Delsarte–Yudin and Cohn–Woo three-point bounds for 20 particles on the sphere S² with the Riesz repulsion 1/r^(3/2)

N = 20 classical particles lie on the unit sphere in ℝ³, and r is the chord between two. The energy E sums 1/r^(3/2) over all 190 pairs, and E₀ is its minimum.

Bounds are rounded outwards (lower ones down, upper ones up). The percentages that pairs and triples leave or close come from the printed bounds.

With t = x·y = 1 − r²/2, a pair has f(t) = 1/(2 − 2t)^(3/4). The zonal polynomials of S² are P₁ = t, P₂ = (3t² − 1)/2, P₃ = (5t³ − 3t)/2, P₄ = (35t⁴ − 30t² + 3)/8, P₅ = (63t⁵ − 70t³ + 15t)/8, P₆ = (231t⁶ − 315t⁴ + 105t² − 5)/16, … By the addition theorem, each structure factor S_k = 1 + (1/10) Σ_pairs P_k(t) is a sum of squares. For h = Σ c_k P_k,
E = 200 c₀ − 10 h(1) + Σ_pairs (f − h) + 10 Σ_(k≥1) c_k S_k,
so E₀ ≥ 200 c₀ − 10 h(1) if h ≤ f and c₁, c₂, … ≥ 0.

Where should h touch f? The uniform moments are ⟨t^j⟩ = 0, 1/3, 0, 1/5, 0, 1/7, 0, … If S₁ to S_m vanished, a particle's 19 partners would have Σ t^j = 20⟨t^j⟩ − 1 = −1, 17/3, −1, 3, −1, 13/7, −1, … up to j = m. Rule m, the Gauss or Radau quadrature for these sums, puts w partners at each root t of a polynomial. As f's derivatives are nonnegative, its Hermite interpolant there is an h ≤ f. Each has c_k ≥ 0, and proves E₀ ≥ 10 Σ w f. The last column is the rule's own 1 + Σ w P_(m+1)(t), which no real configuration can make negative. All entries are calculated from the unrounded t and w.
m | polynomial | t (w) | f(t) | lower bound | S_(m+1)
1 | 19t + 1 | −1/19 (19) | 0.5722 | 108.7 | −8.4
2 | (t + 1)(27t − 7) | −1 (4.71), 7/27 (14.29) | 0.3536, 0.7447 | 123.0 | −8.6
3 | 24t² + 3t − 7 | −0.606 (9.33), 0.481 (9.67) | 0.4168, 0.9726 | 132.95 | −5.3
4 | (t + 1)(35t² − 8t − 7) | −1 (2.04), −0.347 (9.46), 0.576 (7.5) | 0.3536, 0.4755, 1.131 | 137.08 | −4.8
5 | 55t³ + 15t² − 27t − 3 | −0.801 (4.92), −0.107 (8.09), 0.635 (5.99) | 0.3825, 0.5509, 1.267 | 139.292 | −2.4
6 | (t + 1)(7t³ − 3t) | −1 (1), −0.655 (5.44), 0 (7.11), 0.655 (5.44) | 0.3536, 0.4076, 0.5946, 1.320 | 139.868 | 0
The rule for m = 7 is the same. Rule 6 has S₈ = 7.3, S₉ = 0, S₁₀ = −0.81, S₁₁ = 0, S₁₂ = 1.1. Imposing S_k ≥ 0 up to k = 22 gives 139.911.

For an explicit h of degree 5, round the nodes to −0.8, −0.8, −0.1, −0.1, 0.6, 0.6 (doubled where h is tangent). Calculated unrounded and shown to 5 decimals, f's divided differences are
order 0: 0.38262, 0.38262, 0.55358, 0.55358, 1.18218, 1.18218
order 1: 0.15943, 0.24423, 0.37744, 0.89799, 2.21658
order 2: 0.12114, 0.19031, 0.74364, 1.8837
order 3: 0.09881, 0.39524, 1.62866
order 4: 0.21173, 0.88102
order 5: 0.47806
h = 0.38262 + 0.15943(t + 0.8) + 0.12114(t + 0.8)² + 0.09881(t + 0.8)²(t + 0.1) + 0.21173(t + 0.8)²(t + 0.1)² + 0.47806(t + 0.8)²(t + 0.1)²(t − 0.6)
= 0.59354 + 0.42455t + 0.28511t² + 0.42734t³ + 0.7854t⁴ + 0.47806t⁵
= 0.84566 + 0.88584 P₁ + 0.63888 P₂ + 0.38341 P₃ + 0.17952 P₄ + 0.06071 P₅.
Here f − h = (t + 0.8)²(t + 0.1)²(t − 0.6)² f⁽⁶⁾(ξ)/720 ≥ 0, h(1) = 2.994 and E₀ ≥ 139.1.

Could real particles follow rule 6? Call its shells A, B, C, D. The polynomials ℓ_a = Σ ℓ_ak P_k that are 1 on shell a and 0 on the others are −0.3 P₁ − 0.7 P₃, 0.3889 − 0.1846 P₁ + 0.7778 P₂ + 1.3513 P₃, 0.2222 − 0.4 P₁ − 1.5556 P₂ − 0.9333 P₃, 0.3889 + 0.8846 P₁ + 0.7778 P₂ + 0.282 P₃. Sums of their products would be uniform averages, so a pair in shell c, at t, would carry 20 Σ ℓ_ak ℓ_bk P_k(t)/n_k − ℓ_a(1)δ_bc − ℓ_b(1)δ_ac triangles with the other sides a and b, where n_k = 1, 3, 5, 7 counts harmonics. The table uses the unrounded t and ℓ, and takes each triangle on one of its sides.
ab on c | Gram determinant | count
AA on A | −4 | 0
AB on A | −2.738 | 0
AC on A | −1 | 0
AD on A | −0.119 | 0
BB on A | −1.714 | 0
BC on A | −0.429 | 0
BD on A | 0 | 5.444
CC on A | 0 | 7.111
CD on A | −0.429 | 0
DD on A | −1.714 | 0
BB on B | −0.847 | 0.019
BC on B | 0.143 | 2.37
BD on B | 0.275 | 2.055
CC on B | 0.571 | 2.37
CD on B | 0.143 | 2.37
DD on B | −0.847 | 0.019
CC on C | 1 | 1.481
CD on C | 0.571 | 1.815
DD on C | 0.143 | 1.815
DD on D | 0.275 | 2.055
The count is positive, although a negative determinant forbids the triangle, for BB on B and DD on B.

For three distinct particles x, y, z let u = x·y, v = x·z, p = y·z − uv and q = (1 − u²)(1 − v²). The zonal polynomials of the azimuths about x become Q₀ = 1, Q₁ = p, Q₂ = 2p² − q, Q₃ = 4p³ − 3pq, Q₄ = 8p⁴ − 8p²q + q², Q₅ = 16p⁵ − 20p³q + 5pq², … Averaged over triples, M_k[i, j] = 18⟨u^i v^j Q_k⟩ + ⟨u^(i+j) (1 − u²)^k⟩ is positive semidefinite, by the same addition theorem, and the Gram determinant requires q ≥ p². A semidefinite program adds this up to total degree D, and interval arithmetic verifies its bound.
D | moments | nearest shells t (w) with w > 0.06, uncertified | lower bound | seconds
12 | 101 | …, −1 (0.7), −0.67 (5.2), −0.12 (2.8), 0.06 (4.6), 0.66 (5.4) | no gain | 2.0
14 | 146 | …, −0.23 (1.1), −0.01 (4.9), 0.17 (1.4), 0.57 (0.2), 0.66 (5.1) | 139.973 | 3.3
16 | 203 | …, −0.12 (3.2), 0.09 (4), 0.47 (0.4), 0.66 (4.7), 0.71 (0.4) | 140.051 | 8.1

The best of 1000 numerical descents has, numerically, the point group D3h, 4 kinds of site (6 + 6 + 6 + 2) and the Delaunay coordinations 5 (×12), 6 (×8), with t from −1 to 0.691. Its verified energy gives 140.051 ≤ E₀ ≤ 140.204. Random positions average 268.7, so the correlation energy (the amount that the upper bound saves) is 128.5. Pairs alone leave 0.23% of the correlation energy. Triples close 0% of that at D = 12, 21.2% at D = 14 and 47.8% at D = 16, leaving 0.12%.

At D = 16 the gain over pairs (uncertified) falls to 48% without M₁, 63% without M₂, 57% without M₃, 64% without M₄ and 60% without M₅. It stays above 95% without any one of q ≥ p² and M₀. These tests don't cover the other constraints. S₁ to S₁₀ are 0, 0.00043, 0.00011, 0.00061, 0.00016, 0.071, 0.73, 5.4, 0.70, 0.13 in the relaxed optimum (where 0 means under 10⁻⁴) and 0, 4.1×10⁻⁵, 0.0021, 0.0069, 8.0×10⁻⁶, 0.19, 0.81, 5.0, 0.66, 0.12 in the trial. On the trial, the certificate's slack comes from penalized triangles (68%), M₁ (7%) and smaller terms (25%). No pair's slack can exceed the gap, so interval bounds on it show that a ground state has every r ≥ 0.43.